Temple's bound by hand for the lowest S level of charges −1, −1, +2 with masses 4, 1, 16

Particles 1, 2 and 3 have charges −1, −1, +2 and masses 4, 1, 16, and move in continuous space. With ħ = 1,
H = p₁²/8 + p₂²/2 + p₃²/32 − 2/r₁ − 2/r₂ + 1/r₁₂,
where r₁ and r₂ are measured from particle 3 and p₃ = −p₁ − p₂.
The S sector has L = 0 and even parity. Its continuum starts at E∞ = −6.4, the 1s energy of the pair (1, 3), whose reduced mass is 3.2. Enclose its lowest level E₁ with a single exponential, relative to the binding energy B = E∞ − E₁.

Bounds are rounded outwards (lower ones down, upper ones up). Gaps and the final percentages come from the printed numbers.

Removing the recoil. Particle 3's kinetic energy and a share of particle 1's attraction form a hydrogenic problem, so p₃²/32 − 0.4/r₁ ≥ −16 × 0.4²/2. That leaves an atom with a fixed centre:
H ≥ H′ = p₁²/8 + p₂²/2 − 1.6/r₁ − 2/r₂ + 1/r₁₂ − 1.28

The next level. Removing the positive term 1/r₁₂ lowers the first levels to −8.4 (1s1s), −6.9 (1s2s), −6.6222… (1s3s) and −6.525 (1s4s). On 1s1s, 1s2s and 1s3s, r₁₂ has the matrix D ≈ [0.7950, −0.2705, −0.1172; −0.2705, 3.012, −0.9223; −0.1172, −0.9223, 6.755], and by Cauchy–Schwarz 1/r₁₂ is at least the operator that is D⁻¹ on them and 0 elsewhere (Bazley's projection). Adding D⁻¹ to their energies gives [−7.0920, 0.1298, 0.0404; 0.1298, −6.5406, 0.0513; 0.0404, 0.0513, −6.4665], with eigenvalues −7.1223, −6.5516 and −6.4252. 1s4s and the higher states stay put, so, rounding down, E₂ ≥ −6.552. With no level in between, (H − E₁)(H + 6.552) ≥ 0, which is Temple's E₁ ≥ ⟨H⟩ − σ²/(−6.552 − ⟨H⟩) for a state with ⟨H⟩ < −6.552 and variance σ².

An uncorrelated function. Take φ = exp(−6.4r₁ − 0.3r₂), with θᵢ the angle at particle i:
Hφ/φ ≈ −6.447813 − 1.68125/r₂ + 1/r₁₂ − 0.12 cos θ₃.
Here ⟨1/r₂⟩ = 0.3, ⟨1/r₁₂⟩ ≈ 0.298824 and ⟨cos θ₃⟩ = 0, so ⟨H⟩ ≈ −6.447813 − 0.504375 + 0.298824 = −6.653364, which rounds up to −6.65336. Also ⟨1/r₁₂²⟩ ≈ 0.176317, ⟨1/r₂²⟩ = 0.18, ⟨1/(r₂r₁₂)⟩ ≈ 0.168091, ⟨cos² θ₃⟩ = 1/3 and ⟨cos θ₃/r₁₂⟩ ≈ 0.0122568. The covariances of 1/r₂, 1/r₁₂ and cos θ₃ are
[0.09000, 0.07844, 0; 0.07844, 0.08702, 0.01226; 0, 0.01226, 0.3333].
Weighted by the coefficients in Hφ/φ, the diagonal gives 0.2544 + 0.0870 + 0.0048 and the cross terms −0.2667, so σ² ≈ 0.0795. Subtracting 0.0795/0.10136 gives −7.438 ≤ E₁ ≤ −6.65336.

For scale, a separate calculation with 91 Hylleraas terms gives −6.91421 ≤ E₁ ≤ −6.91388, whose upper end gives B ≈ 0.514. These are several choices of exp(−αr₁ − βr₂ + γr₁₂), some tuned on a coarse grid:
choice | α, β, γ | E₁ ≤ | σ² | E₁ ≥ | gap/B
hydrogenic | 6.4, 32/17, 0 | −6.5723 | 2.17 | −114 | 210
tuned for ⟨H⟩ at γ = 0 | 6.4, 1, 0 | −6.9028 | 0.4676 | −8.236 | 2.6
tuned for Temple at γ = 0 | 6.4, 0.3, 0 | −6.65336 | 0.0795 | −7.438 | 1.5
tuned for ⟨H⟩ | 6.4, 1.1, 0.05 | −6.9029 | 0.4497 | −8.185 | 2.5
tuned for Temple | 6.4, 0.3, 0 | −6.65336 | 0.0795 | −7.438 | 1.5
exact cusps | 6.4, 32/17, 0.8 | −6.7844 | 1.278 | −12.29 | 11

One more term, ψ = (1 + t f) exp(−6.4r₁ − 0.3r₂), with t chosen for the lower bound:
f | t | E₁ ≤ | σ² | E₁ ≥ | gap/B
r₁₂² | −0.0031 | −6.6744 | 0.0891 | −7.403 | 1.4
r₁r₂ cos θ₃ | 0.0077 | −6.6536 | 0.0767 | −7.409 | 1.5
The table leaves out f = r₁₂, (r₁ − r₂)², r₁r₂, r₁, r₂, r₂² and (r₁₂ − r₂), each of which removes under 3% of the lower bound's error. For f = r₁₂², in Lehmann's form, E₁ ≥ −6.552 + ‖(H + 6.552)ψ‖²/⟨ψ|H + 6.552|ψ⟩ ≈ −6.552 − (0.08978 + 2.092t + 214.4t²)/(0.1014 − 0.2768t − 193.7t²), which at t = −0.0031 is at least −7.403.

Measured from −6.91388, that function's upper bound is 47% of B higher and its lower bound 95% lower, against 290% without repulsion. Bazley's small matrix itself gives E₁ ≥ −7.123, which is 41% lower, and so beats every Temple bound from these one- and two-term functions.